Two-electron density-matrix bounds for trifluoroethylene (C₂HF₃), (10e, 9o)

The model geometry is planar Cs, with these bond lengths in Å: C1–F1 1.33; C1–C2 1.32; C2–F2 1.32; C2–F3 1.32; C1–H 1.08. Angles: F1–C1–C2 122°, F2–C2–C1 127°, F3–C2–C1 122°, H–C1–C2 123°. Dihedral: F1–C1–C2–F2 0°. H is the Coulomb Hamiltonian of 10 electrons in the 9 natural orbitals of a ¹A′ CASSCF/def2-SVP solution, with 15 inner orbitals (13 a′, 2 a″) kept full. This finite model is defined by its integrals in double precision, and its lower bounds say nothing about the continuum.

Orbitals (Cs labels; main atomic weights):
1 (a″): F3 2pπ
2 (a′): σ(C1–H); H 1s 39%, C1 2p 32%
3 (a′): σ(C1–F1); F1 2p 45%, C1 2p 20%, F3 2p 19%
4 (a′): σ(C2–F3); F3 2p 51%, F1 2p 19%
5 (a″): π(C1–C2); C1 2p 52%, C2 2p 42%
6 (a″): π*(C1–C2); C2 2p 47%, C1 2p 44%
7 (a′): σ*(C1–F1, C2–F3); C2 2p 16%, C1 2s 15%, C1 2p 14%, non-valence 10%
8 (a′): σ*(C–F, C–H); C2 2p 18%, C1 2s 15%, H 1s 13%
9 (a′): σ*(C1–H); C1 2p 40%, H 1s 38%

The determinant Φ with occupations |222220000⟩ lies at −374.2721 hartree. E is H's lowest singlet eigenvalue, in millihartree (mEh) from there, and −E will be called the correlation energy. How closely does each positivity condition bound E, and what does it forbid?

Energy bounds are rounded outwards (lower ones down, upper ones up). The gaps and percentages that follow come from the printed numbers, and are rounded down where marked ≥.

⟨H⟩ is linear in the one- and two-electron density matrices (the moments), so its minimum under conditions that every state obeys is a lower bound, here certified in interval arithmetic. The minimizing moments are called the optimum. With annihilators a, occupations n = a†a and their total N, ⟨B†B⟩ ≥ 0 for any linear combination B of monomials aa (D), a†a† (Q) or a†a (G). For aaa (T1) or a†aa (T2), the three-electron terms cancel in ⟨B†B + BB†⟩ ≥ 0. The moments are spin-invariant, and obey the sum rules ⟨X(N − 10)⟩ = ⟨XS_z⟩ = 0 for X = 1 or a†a. So the 10 electrons form 15 singlet and 30 triplet pairs, and the 8 holes 10 and 18. The 918 distinct moments fill blocks of these sizes.
operators | A′ | A″
D, Q, spin 0 | 27 | 18
D, Q, spin 1 | 18 | 18
G, spin 0 | 45 | 36
G, spin 1 | 45 | 36
T1, spin 1/2 | 124 | 116
T1, spin 3/2 | 38 | 46
T2, spin 1/2 | 378 | 351
T2, spin 3/2 | 162 | 162

H couples Φ by V = 145 mEh to a function with occupations |222202000⟩ that lies Δ = 707 above it, so those two alone reach about Δ/2 − √(V² + Δ²/4) = −29. Full CI (2,688 ¹A′ functions) gives a state Ψ with the leading weights |222220000⟩ 0.931, |222202000⟩ 0.034, |221120110⟩ 0.0051, |222020200⟩ 0.0024, |220220200⟩ 0.0022, |202220002⟩ 0.0022 and occupations 1.996, 1.981, 1.978, 1.977, 1.926, 0.078, 0.025, 0.022, 0.017. Ψ proves E ≤ −105.3253 and is numerically exact, so a lower bound's gap to that is its own slack. Among cheaper upper bounds, CISD (123 functions) gives −100.0, CISDT (545 functions) gives −100.7 and CISDTQ (1,401 functions) gives −105.228.

In the ladder, Pauli caps each spin orbital at one electron. An eigenvalue is the least value of a condition's mean square over B with coefficients of norm 1, and the last column has those below −10⁻⁵ of the next two conditions, at each optimum.
conditions | E ≥ | gap | gap over −E | seconds | eigenvalues
D | −11619 | 11513.6747 | 10932% | 0.6 | Q −4.0, G −20
D+Pauli | −7590 | 7484.6747 | 7106% | 0.7 | Q −1.0, G −7.1
DQ | −651 | 545.6747 | 518% | 0.7 | G −1.9, T1 −0.41
DG | −119.28 | 13.9547 | 13% | 1.0 | Q −0.028, T1 −0.026
DQG | −113.25 | 7.9247 | 7.5% | 1.1 | T1 −0.0044, T2 −0.0071
DQG+T1 | −107.38 | 2.0547 | 2.0% | 2.4 | T2 −0.0020
DQG+T2 | −105.4796 | 0.1543 | 0.15% | 19 | –
DQG+T1+T2 | −105.4794 | 0.1541 | 0.15% | 22 | –

D alone lets orbital 4 [σ(C2–F3)] hold 4.17 electrons, and Pauli closes 35% of the D gap.

The D+Pauli optimum violates Q, for example on orbital 1 [F3 2pπ]. For B = a†₁↑a†₁↓, B†B = (1−n₁↑)(1−n₁↓) = 1 − n₁↑ − n₁↓ + n₁↑n₁↓ has the rounded mean 0.000 in Ψ, but −0.947 in that optimum. In all, Q closes 93% of the D+Pauli gap. Imposing this inequality alone gives E ≥ −6906, or 9.9% of the gain from Q.

The DQ optimum violates G, for example on orbitals 1 [F3 2pπ], 5 [π(C1–C2)] and 6 [π*(C1–C2)]. Take B₁ = a†₆↑a₁↓ and B₂ = a†₅↑a₁↓.
rounded mean of | Ψ | DQ
B₁†B₁ = n₁↓(1−n₆↑) = n₁↓ − n₁↓n₆↑ | 0.959 | 0.148
B₂†B₂ = n₁↓(1−n₅↑) = n₁↓ − n₁↓n₅↑ | 0.037 | −0.021
B₁†B₂ = −n₁↓a†₅↑a₆↑ | 0.000 | 0.311
The last column's −0.021 for B₂ is already impossible, and the cross term makes it worse. For B = B₁ − B₂, ⟨B†B⟩ = 0.148 − 0.021 − 2×0.311 = −0.495, against 0.996 in Ψ. In all, G closes 99% of the DQ gap. Imposing this 2×2 block alone gives E ≥ −649, or 0.4% of the gain from G. All of G on these 3 orbitals gives E ≥ −647, or 0.7% of that gain.

Q closes 43% of the DG gap. Its eigenvalue −0.028 at that optimum belongs to B = 0.60 a†₅↑a†₅↓ + 0.45 a†₃↑a†₃↓ + 0.44 a†₂↑a†₂↓ + 0.32 a†₁↑a†₁↓ + 0.30 a†₄↑a†₄↓ + …

The DQG optimum violates T1, for example on orbitals 3 [σ(C1–F1)], 4 [σ(C2–F3)], 7 [σ*(C1–F1, C2–F3)], 8 [σ*(C–F, C–H)] and 9 [σ*(C1–H)]. Take B₁ = a₉↑a₈↑a₄↑ and B₂ = a₉↑a₇↑a₃↑ (braces are anticommutators).
rounded mean of | Ψ | DQG
{B₁†, B₁} = n₄↑n₈↑n₉↑ + (1−n₄↑)(1−n₈↑)(1−n₉↑) = 1 − n₄↑ − n₈↑ − n₉↑ + n₄↑n₈↑ + n₄↑n₉↑ + n₈↑n₉↑ | 0.0056 | 0.0053
{B₂†, B₂} = n₃↑n₇↑n₉↑ + (1−n₃↑)(1−n₇↑)(1−n₉↑) | 0.0032 | 0.0015
{B₁†, B₂} = [n₉↑ + (1−n₉↑)]a†₄↑a†₈↑a₇↑a₃↑ = a†₄↑a†₈↑a₇↑a₃↑ | 0.0038 | 0.0034
In the last column the cross term's size exceeds the Cauchy–Schwarz limit √(0.0053×0.0015) = 0.0028. For B = B₁ − 2B₂, ⟨B†B + BB†⟩ = 0.0053 + 4×0.0015 − 4×0.0034 = −0.0023, against 0.0032 in Ψ. In all, T1 closes 74% of the DQG gap. Imposing this 2×2 block alone gains next to nothing. All of T1 on these 5 orbitals gives E ≥ −113.06, or 3.2% of the gain from T1.

The DQG optimum violates T2, for example on orbitals 4 [σ(C2–F3)], 5 [π(C1–C2)], 6 [π*(C1–C2)] and 7 [σ*(C1–F1, C2–F3)]. Take B₁ = a†₇↓a₆↓a₆↑ and B₂ = a†₄↑a₆↑a₅↑.
rounded mean of | Ψ | DQG
{B₁†, B₁} = n₆↑n₆↓(1−n₇↓) + (1−n₆↑)(1−n₆↓)n₇↓ = n₇↓ + n₆↑n₆↓ − n₆↑n₇↓ − n₆↓n₇↓ | 0.0453 | 0.0449
{B₂†, B₂} = (1−n₄↑)n₅↑n₆↑ + n₄↑(1−n₅↑)(1−n₆↑) | 0.0015 | 0.0003
{B₁†, B₂} = −[n₆↑ + (1−n₆↑)]a†₄↑a†₆↓a₇↓a₅↑ = −a†₄↑a†₆↓a₇↓a₅↑ | 0.0027 | 0.0059
In the last column the cross term's size exceeds the Cauchy–Schwarz limit √(0.0449×0.0003) = 0.0037. For B = B₁ − 6B₂, ⟨B†B + BB†⟩ = 0.0449 + 36×0.0003 − 12×0.0059 = −0.0151, against 0.0669 in Ψ. In all, T2 closes 98% of the DQG gap. Imposing this 2×2 block alone gains next to nothing. All of T2 on these 4 orbitals gives E ≥ −113.11, or 1.8% of the gain from T2.

The DQG+T1 optimum violates T2, for example on orbitals 1 [F3 2pπ], 6 [π*(C1–C2)], 7 [σ*(C1–F1, C2–F3)], 8 [σ*(C–F, C–H)] and 9 [σ*(C1–H)]. Take B₁ = a†₇↓a₇↑a₆↑, B₂ = a†₈↓a₈↑a₆↑, B₃ = a†₉↓a₉↑a₆↑ and B₄ = a†₁↓a₆↑a₁↑.
rounded mean of | Ψ | DQG+T1
{B₁†, B₁} = n₆↑n₇↑(1−n₇↓) + (1−n₆↑)(1−n₇↑)n₇↓ = n₇↓ + n₆↑n₇↑ − n₆↑n₇↓ − n₇↑n₇↓ | 0.00616 | 0.00521
{B₂†, B₂} = n₆↑n₈↑(1−n₈↓) + (1−n₆↑)(1−n₈↑)n₈↓ | 0.00640 | 0.00519
{B₃†, B₃} = n₆↑n₉↑(1−n₉↓) + (1−n₆↑)(1−n₉↑)n₉↓ | 0.00377 | 0.00353
{B₄†, B₄} = n₁↑(1−n₁↓)n₆↑ + (1−n₁↑)n₁↓(1−n₆↑) | 0.00015 | 0.00039
{B₁†, B₂} = [n₆↑ + (1−n₆↑)]a†₇↑a†₈↓a₈↑a₇↓ = a†₇↑a†₈↓a₈↑a₇↓ | −0.00383 | −0.00322
{B₁†, B₃} = [n₆↑ + (1−n₆↑)]a†₇↑a†₉↓a₉↑a₇↓ = a†₇↑a†₉↓a₉↑a₇↓ | −0.00154 | −0.00167
{B₁†, B₄} = −[n₆↑ + (1−n₆↑)]a†₁↓a†₇↑a₇↓a₁↑ = −a†₁↓a†₇↑a₇↓a₁↑ | −0.00017 | −0.00036
{B₂†, B₃} = [n₆↑ + (1−n₆↑)]a†₈↑a†₉↓a₉↑a₈↓ = a†₈↑a†₉↓a₉↑a₈↓ | −0.00181 | −0.00154
{B₂†, B₄} = −[n₆↑ + (1−n₆↑)]a†₁↓a†₈↑a₈↓a₁↑ = −a†₁↓a†₈↑a₈↓a₁↑ | −0.00015 | −0.00035
{B₃†, B₄} = −[n₆↑ + (1−n₆↑)]a†₁↓a†₉↑a₉↓a₁↑ = −a†₁↓a†₉↑a₉↓a₁↑ | −0.00001 | −0.00007
For B = B₁ + B₂ + B₃ + 2B₄, the last column gives ⟨B†B + BB†⟩ = 0.00521 + 0.00519 + 0.00353 + 4×0.00039 − 2×0.00322 − 2×0.00167 − 4×0.00036 − 2×0.00154 − 4×0.00035 − 4×0.00007 = −0.00049, against 0.00125 in Ψ. In all, T2 closes 93% of the DQG+T1 gap. Imposing this 4×4 block alone gains next to nothing. All of T2 on these 5 orbitals gives E ≥ −107.36, or 1.1% of the gain from T2.

The optima's moments, here and above, are uncertified. In this selection, n with no arrow counts both spins, and S is an orbital's spin.
rounded mean of | Ψ | DQG+T1+T2 | DQG+T1 | DQG | DQ
n₁ | 1.996 | 1.996 | 1.995 | 1.994 | 1.236
n₂ | 1.981 | 1.981 | 1.981 | 1.978 | 1.557
n₃ | 1.978 | 1.978 | 1.978 | 1.977 | 1.444
n₄ | 1.977 | 1.977 | 1.976 | 1.976 | 1.320
n₅ | 1.926 | 1.926 | 1.924 | 1.920 | 1.576
n₆ | 0.078 | 0.078 | 0.080 | 0.084 | 0.999
n₇ | 0.025 | 0.025 | 0.027 | 0.027 | 0.715
n₈ | 0.022 | 0.022 | 0.022 | 0.023 | 0.646
n₉ | 0.017 | 0.017 | 0.017 | 0.020 | 0.506
a†₆↑a†₆↓a₅↓a₅↑ | −0.182 | −0.182 | −0.183 | −0.186 | −0.026
a†₇↑a†₇↓a₄↓a₄↑ | −0.050 | −0.051 | −0.054 | −0.056 | 0.184
a†₇↑a†₇↓a₃↓a₃↑ | −0.048 | −0.048 | −0.049 | −0.050 | −0.250
S₇·S₈ | −0.006 | −0.006 | −0.005 | −0.005 | 0.173
S₃·S₄ | −0.005 | −0.006 | −0.005 | −0.005 | 0.114

So −105.4794 ≤ E ≤ −105.3253. CISD provably holds at least 100.0/113.25 ≥ 88.3% of the correlation energy by DQG, and 100.0/105.4794 ≥ 94.8% by DQG+T1+T2.